Dicke model of 10 + 10 qubits

Qubits with Pauli matrices X, Y, Z form groups of N = 10 and 10, and Σₛ sums over group s. They couple to an untruncated mode through q = a + a† and yₛ = ΣₛXᵢ/√Nₛ. In units of a's quantum,
H = a†a + 0.125Σ₁Zᵢ + Σ₂Zᵢ + 0.6qy₁ + 0.5qy₂.
Enclose the ground energy E over all spin sectors, and ⟨q²⟩.

Bounds are rounded outwards (lower ones down, upper ones up), and product states' energies are rounded up. Gaps come from the printed numbers.

With |A|² = A†A, a†a = |a − a†|²/4 + q²/4 − 1/2, so the commuting coordinates x = (q, y₁, y₂) have the potential xᵀKx/4, with K = [1, 1.2, 1; 1.2, 0, 0; 1, 0, 0]. The qubits' splittings are Δ = 0.25, 2. If each group were an oscillator (Holstein–Primakoff), the squared frequencies would be the eigenvalues of diag(1, 0.25, 2)(K + diag(0, 0.25, 2)), so z³ − 5.0625z² + 1.9525z + 1.315 = 0 and z ≈ −0.345, 0.835, 4.57. A negative root means that ⟨X⟩ = 0 is unstable at large N, so there is no estimate. A product state with ⟨X⟩ = 0.994, 0.684, and each mode in its best Gaussian state, gives E ≤ −16.2374. Ritz's method on 3751 permutation-symmetric states about it gives E ≤ −16.2773, a gain of C ≈ 0.0399.

From below, subtract |A|²/4 for one operator A on each mode and each qubit, as if the ground state were a Gaussian in x.
For a: A = (a − a†) + 0.925q + 1.451y₁ + 0.427y₂. Its commutator leaves (0.925 − 1)/2 = −0.0375.
For a qubit of group 1: A = −icY + 1.504(X − y₁/√10) + (0.036q + 0.078y₁ − 0.011y₂)/√10. Its own X has the weight 1.504 + (0.078 − 1.504)/10 = 1.3614, so c = 0.25/1.3614 ≈ 0.18363 makes the commutator supply 0.125Z. In the sum over the group, Σ(X − y/√N)² = N − y² and its cross terms cancel, so the group costs 10(c² + 1.504²)/4 ≤ 5.7394.
For a qubit of group 2: A = −icY + 1.661(X − y₂/√10) + (0.377q − 0.386y₁ + 1.605y₂)/√10. Its own X has the weight 1.661 + (1.605 − 1.661)/10 = 1.6554, so c = 2/1.6554 ≈ 1.20817, and the cost is 10(c² + 1.661²)/4 ≤ 10.5465.
Let W's rows be the linear forms in x that end each A. What is left of K is
K + diag(0, 1.504², 1.661²) − WᵀW = [0.00095, 0.000539, 0.000336; 0.000539, 0.001535, 0.000811; 0.000336, 0.000811, 0.000446].
That is positive semidefinite, with the nonzero pivots 9.5e-4, 0.0012, 1.4e-5, so E ≥ −0.0375 − 5.7394 − 10.5465 = −16.3234.

With more digits, and with parts of W left out:
restriction | lower bound | gap/C | time
no x in the mode's A (adiabatic) | −16.738 | 12 | 10 ms
W diagonal | −17.510 | 31 | 10 ms
no q in the qubits' A | −16.404 | 3.2 | 10 ms
no y in the mode's A | −16.731 | 11 | 10 ms
no restriction | −16.3149 | 0.94 | 10 ms

Re-optimized squares give H + 0.01q² ≥ −15.9704 and H − 0.01q² ≥ −16.6948. Subtracting E ≤ −16.2773 and dividing shows 30.69 ≤ ⟨q²⟩ ≤ 41.75 in the ground state, where a's vacuum has 1.

With one thing changed, and C taken afresh in each row:
change | product state's ⟨X⟩ | its energy | oscillator estimate | E | gap/C
mode–qubit couplings × 0.25 | 0, 0 | −11.250000 | −11.276267 | [−11.275949, −11.275912] | 0.0014
× 0.5 | 0.794, 0.135 | −11.407 | unstable | [−11.504, −11.475] | 0.43
× 0.75 | 0.973, 0.404 | −12.909 | unstable | [−12.987, −12.955] | 0.70
× 1.5 | 0.999, 0.922 | −29.227 | unstable | [−29.291, −29.242] | 3.3
× 2 | 1, 0.975 | −49.528 | unstable | [−49.589, −49.548] | 2.1
each N × 4 | 0.994, 0.684 | −64.949 | unstable | [−65.026, −64.989] | 0.93
each N × 20 | 0.994, 0.684 | −324.749 | unstable | [−324.826, −324.789] | 0.93